Three qubits on a triangle with YY coupling, and one mode with bond coupling

With Pauli matrices X, Y, Z and an untruncated oscillator a, in units of a's quantum,
H = 1.5(Z₁ + Z₂ + Z₃) + Y₁Y₂ + Y₁Y₃ + Y₂Y₃ + a†a + 0.8(Y₁Y₂ − Y₂Y₃)(a + a†).
Bound the ground energy E from below, by sums of squares and by constraints on the ground state's moments.

Bounds are rounded outwards (lower ones down, upper ones up). Gaps and percentages come from the printed numbers, unless stated otherwise.

H is real and commutes with Z₁Z₂Z₃ and the relabelling (3 → 1, 1 → 3, a → −a). A Ritz state with up to 16 quanta gives E ≤ −5.2337638, which is S ≈ 0.375 below the uncoupled level at −4.859. Dropping the square A†A with A = 0.8(Y₁Y₂ − Y₂Y₃) + a leaves −1.28 + 1.5(Z₁ + Z₂ + Z₃) + Y₁Y₂ + Y₂Y₃ + 2.28Y₁Y₃, so E ≥ −6.6387, a gap of 3.7 S.

Any other squares A†A may be dropped too, if what remains acts on the qubits alone. Letting A combine a, a† and qubit operators of the same symmetry gives −5.2973, closing 95% of that gap. Further terms in A, the best pair first, with the runners-up in brackets:
X₁Z₂X₃a and X₁Z₂X₃a†: −5.2356, 99.9% closed (in their place, the pair with Y₁Y₃a would reach about −5.2356 and that with Z₁Z₃a −5.2531).

Pruned and rounded, such a certificate is H = R + Σ Qᵢⱼvᵢ†vⱼ, with Q positive semidefinite and given by its lower triangle:
v = (X₁X₂ − X₂X₃, i(Y₁X₂ − X₂Y₃), Y₁Y₂ − Y₂Y₃, X₁X₂Z₃ − Z₁X₂X₃, Y₁Y₂Z₃ − Z₁Y₂Y₃, a, a†, X₁Z₂X₃a, X₁Z₂X₃a†),
Q = [0.194; −0.025, 0.029; 0.014, 0.052, 0.119; 0.319, −0.053, −0.003, 0.534; 0.193, −0.025, 0.014, 0.319, 0.194; 0.206, 0.03, 0.137, 0.313, 0.206, 0.349; −0.206, 0.03, −0.007, −0.343, −0.206, −0.213, 0.223; −0.203, 0.026, −0.015, −0.335, −0.203, −0.217, 0.217, 0.214; −0.203, 0.026, −0.015, −0.335, −0.203, −0.217, 0.217, 0.213, 0.214].
Expanding reproduces H's terms with oscillators, for example:
Y₁Y₂a: 0.137 − 0.007 + 0.335 + 0.335 = 0.8
a†a: 0.349 + 0.223 + 0.214 + 0.214 = 1
X₁X₂a: 0.206 − 0.206 = 0
iX₁Y₂a: −0.203 + 0.203 = 0
iY₁X₂a: −0.03 + 0.03 = 0
X₁X₂Z₃a: 0.015 + 0.015 + 0.313 − 0.343 = 0
iX₁Y₂Z₃a: −0.026 + 0.026 = 0
iY₁X₂Z₃a: 0.203 − 0.203 = 0
Y₁Y₂Z₃a: 0.206 − 0.206 = 0
a²: −0.213 + 0.213 = 0
What remains is R = −2.577 + 0.784(Z₁ + Z₃) + 1.292Z₂ + Y₁Y₂ + Y₂Y₃ + 0.716(Z₁Z₂ + Z₂Z₃) + 0.564X₁X₃ + 2.364Y₁Y₃ − 0.212Z₁Z₃ − 0.446X₁Z₂X₃ + 0.98Y₁Z₂Y₃ + 0.76Z₁Z₂Z₃, whose lowest eigenvalue gives E ≥ −5.295. This short version closes 96% of the first gap.

Allowing every A that is linear in the oscillator is the same as minimizing ⟨H⟩ over moments of degree 2 with all ⟨A†A⟩ ≥ 0, and gives −5.23405. An eigenstate also has ⟨[H, O]⟩ = 0, which that optimum violates. Of the most violated cases, these four gain most, with shares from unrounded bounds:
[H, X₁X₂Z₃a²] = 1.6(X₁Z₂X₃a + Z₁Z₂Z₃a) − 2X₁X₂Z₃a² + 3i(X₁Y₂Z₃a² + Y₁X₂Z₃a²) has the mean −0.0034. Imposed alone, it closes under 1% of what is left.
[H, Y₁Y₂a²] = −1.6a + 1.6Y₁Y₃a − 3i(X₁Y₂a² + Y₁X₂a²) − 2Y₁Y₂a² has the mean −0.0034. Imposed alone, it closes under 1% of what is left.
[H, X₁X₂Z₃a] = 0.8(X₁Z₂X₃ + Z₁Z₂Z₃) − X₁X₂Z₃a + 3i(X₁Y₂Z₃a + Y₁X₂Z₃a) has the mean 0.0011. Imposed alone, it closes under 1% of what is left.
[H, Y₁Y₂a] = −0.8 + 0.8Y₁Y₃ − 3i(X₁Y₂a + Y₁X₂a) − Y₁Y₂a has the mean 0.0011. Imposed alone, it closes under 1% of what is left.
A ground state has ⟨O†[H, O]⟩ ≥ 0 as well, since O cannot lower its energy. One case limits the fourth moment:
O = a²: ⟨1.6(Y₁Y₂a†²a − Y₂Y₃a†²a) + 2a†²a²⟩ ≤ 0.

In the table O runs over the products whose commutator fits the degree, and ⟨Oᵢ†[H, Oⱼ]⟩ is a positive matrix. A row keeps the bound from a subset of its constraints if that came out higher.
constraints | moments | lower bound | gap/S | time
degree 2: squares | 59 | −5.23405 | 7.6e-4 | 10 ms
and [H, O] | 59 | −5.2337730 | 2.5e-5 | 20 ms
and O†[H, O] | 59 | −5.2337730* | 2.5e-5 | 0.1 s
degree 4: squares alone | 137 | −5.23405 | 7.6e-4 | 70 ms
and O†[H, O] for O = a² | 137 | −5.233852 | 2.4e-4 | 70 ms
and [H, O] | 137 | −5.2337701 | 1.7e-5 | 90 ms
and O†[H, O] | 137 | −5.2337701* | 1.7e-5 | 2 s
*Proved, but the solver was too inaccurate to tell whether these constraints give more.
Squares of degree 4 alone gain nothing, as their quartic terms cannot cancel. The solver's residuals are bounded with the ground state's ‖aᵏψ‖ ≤ 1.6ᵏ, which follows from taking those powers for O. Maximizing ⟨H⟩ under the last row's constraints gives E ≤ −5.2322 with no trial state.

With ⟨H⟩ held below the Ritz bound, the sixth row encloses these moments of the equal mixture of ground states:
moment | first row's optimum (uncertified) | proved
⟨Z₁⟩ | −0.820 | [−0.8198, −0.8197]
⟨Z₂⟩ | −0.782 | [−0.7816, −0.7814]
⟨Y₁Y₂⟩ | −0.143 | [−0.1429, −0.1428]
⟨Y₁Y₃⟩ | −0.401 | [−0.4024, −0.4022]
⟨Y₁Y₂a⟩ | −0.409 | [−0.4097, −0.4093]
⟨a²⟩ | 0.654 | [0.6549, 0.6554]
⟨a†a⟩ | 0.395 | [0.3958, 0.3963]